A two-dimensional donor in a disc with a magnetic field and a flux line: hypervirial bounds

In effective atomic units, H = ½(−i∇ + A)² − 1/r acts in the 2D continuum region r < 1, with ψ = 0 at r = 1. The vector potential A_φ = r + 0.25/r describes a uniform field B = 2 and a line of 0.25 flux quanta at the centre. States go as e^(imφ). The wave function is regular at r = 0. Use moments of the density to locate E, the lowest level with m = 0, and its force on the wall at r = R = 1, meaning −∂E/∂R at fixed potential. Levels are counted within that sector.

Bounds, including intermediate ones, are rounded outwards (lower ones down, upper ones up), and the e at which the search starts is rounded down. Gaps come from the printed numbers.

Here ½(m/r + A_φ)² = 0.03125/r² + 0.25 + ½r², so the kinetic energy has angular momentum 1/4. With r = x and e = 2E, u = √r × (radial function) obeys −u″ + Qu = eu, where Q = −(3/16)/x² − 2/x + 1/2 + x². Let ∫u² dx = 1 and w = u′(1)². For g(0) = 0, the commutator with g∂ + ∂g gives ⟨Dg⟩ = g(1)w, where Dg = ½g‴ + 2(e − Q)g′ − Q′g. So
  g = x: w = 2e + 2⟨1/x⟩ − 1 − 4⟨x²⟩
  g = x²: w = 4e⟨x⟩ + (3/8)⟨1/x⟩ + 6 − 2⟨x⟩ − 6⟨x³⟩
  g = x³: w = 6e⟨x²⟩ + 15/4 + 10⟨x⟩ − 3⟨x²⟩ − 8⟨x⁴⟩
  g = x⁴: w = 8e⟨x³⟩ + (105/8)⟨x⟩ + 14⟨x²⟩ − 4⟨x³⟩ − 10⟨x⁵⟩
  g = x⁵: w = 10e⟨x⁴⟩ + (63/2)⟨x²⟩ + 18⟨x³⟩ − 5⟨x⁴⟩ − 12⟨x⁶⟩
  g = x⁶: w = 12e⟨x⁵⟩ + (495/8)⟨x³⟩ + 22⟨x⁴⟩ − 6⟨x⁵⟩ − 14⟨x⁷⟩
  g = x⁷: w = 14e⟨x⁶⟩ + (429/4)⟨x⁴⟩ + 26⟨x⁵⟩ − 7⟨x⁶⟩ − 16⟨x⁸⟩
If Dg > 0 inside and g(1) ≤ 0, the two sides have opposite signs, so no level has that e. Dg is linear in e, so checking two energies excludes all between. The windows below are placed knowing the levels, from local-energy bounds.

The terms 0.25 + ½r² are at least 0.25. Removing the wall at r = 1 lowers every level, to the Coulomb level n = 1/4 + 1/2 = 3/4, so E ≥ −1²/(2·0.75²) + 0.25 ≥ −0.6389. The search therefore starts at e = −2.

g = 11x − 49x² + 71x³ − 43x⁴ + 9x⁵ + x⁶ has g(1) = 0 and
  x·Dg = e(22x − 196x² + 426x³ − 344x⁴ + 90x⁵ + 12x⁶) + 29/8 − (155/4)x + (1949/8)x² − (1151/2)x³ + (5519/8)x⁴ − 591x⁵ + 424x⁶ − 108x⁷ − 14x⁸.
At e = −2 that is 29/8 − (331/4)x + (5085/8)x² − (2855/2)x³ + (11023/8)x⁴ − 771x⁵ + 400x⁶ − 108x⁷ − 14x⁸, which stays above 0.37 on 0 < x < 1, coming closest near x = 0.09.
At e = 1 that is 29/8 − (67/4)x + (381/8)x² − (299/2)x³ + (2767/8)x⁴ − 501x⁵ + 436x⁶ − 108x⁷ − 14x⁸, which stays above 0.23 on 0 < x < 1, coming closest near x = 0.45.
This excludes −2 ≤ e ≤ 1.

g = 15x − 73x² + 97x³ − 30x⁴ − 25x⁵ + 19x⁶ − 3x⁷ has g(1) = 0 and
  x·Dg = e(30x − 292x² + 582x³ − 240x⁴ − 250x⁵ + 228x⁶ − 42x⁷) + 21/8 − (357/4)x + (2889/4)x² − (3117/2)x³ + (10269/8)x⁴ − (2219/4)x⁵ + 108x⁶ + 321x⁷ − 266x⁸ + 48x⁹.
At e = 1 that is 21/8 − (237/4)x + (1721/4)x² − (1953/2)x³ + (8349/8)x⁴ − (3219/4)x⁵ + 336x⁶ + 279x⁷ − 266x⁸ + 48x⁹, which stays above 0.12 on 0 < x < 1, coming closest near x = 0.10.
At e = 2 that is 21/8 − (117/4)x + (553/4)x² − (789/2)x³ + (6429/8)x⁴ − (4219/4)x⁵ + 564x⁶ + 237x⁷ − 266x⁸ + 48x⁹, which stays above 0.031 on 0 < x < 1, coming closest near x = 0.29.
This excludes 1 ≤ e ≤ 2.

g = −7x + 38x² − 11x³ − 181x⁴ + 324x⁵ − 212x⁶ + 49x⁷ has g(1) = 0 and
  x·Dg = e(−14x + 152x² − 66x³ − 1448x⁴ + 3240x⁵ − 2544x⁶ + 686x⁷) + 1/4 + (775/4)x − (20493/8)x² + 7733x³ − (13579/2)x⁴ − (3763/4)x⁵ + 4356x⁶ − 4231x⁷ + 2968x⁸ − 784x⁹.
At e = 10 that is 1/4 + (215/4)x − (8333/8)x² + 7073x³ − (42539/2)x⁴ + (125837/4)x⁵ − 21084x⁶ + 2629x⁷ + 2968x⁸ − 784x⁹, which stays above 0.12 on 0 < x < 1, coming closest near x = 0.14.
At e = 12 that is 1/4 + (103/4)x − (5901/8)x² + 6941x³ − (48331/2)x⁴ + (151757/4)x⁵ − 26172x⁶ + 4001x⁷ + 2968x⁸ − 784x⁹, which stays above 0.24 on 0 < x < 1, coming closest near x = 0.
This excludes 10 ≤ e ≤ 12.

Local-energy bounds show that the lowest level is the only one between e = 2 and 10, with the next Δ ≈ 26.1 higher. For each degree of g, linear programs extend chains of excluded windows inwards from those two values until the steps become small, each aimed part of the way to the known level and checked exactly. On what is left, any g with g(1) = 1 puts w between the extremes of Dg.
degree | new windows | e ≥ | e ≤ | gap/Δ | w ≥ | w ≤ | seconds
4 | 0 | 2.0 | 10.0 | 0.31 | 8 | 31 | 0.06
6 | 13 | 2.19 | 2.59 | 0.015 | 9.35 | 10.06 | 0.2
8 | 13 | 2.312 | 2.327 | 5.7e-4 | 9.568 | 9.595 | 0.3
10 | 15 | 2.32052 | 2.32082 | 1.1e-5 | 9.58289 | 9.58341 | 0.4
The best of these give 1.16026 ≤ E ≤ 1.16041, and the force w/(2R³) = w/2 lies between 4.79144 and 4.79171.

The eigenfunction has e ≈ 2.321, ⟨1/x⟩ ≈ 3.386, ⟨x⟩ ≈ 0.4145 and ⟨x²⟩ ≈ 0.2077 (uncertified), so the first relation reads w ≈ 4.642 + 6.772 − 1.000 − 0.831 ≈ 9.58.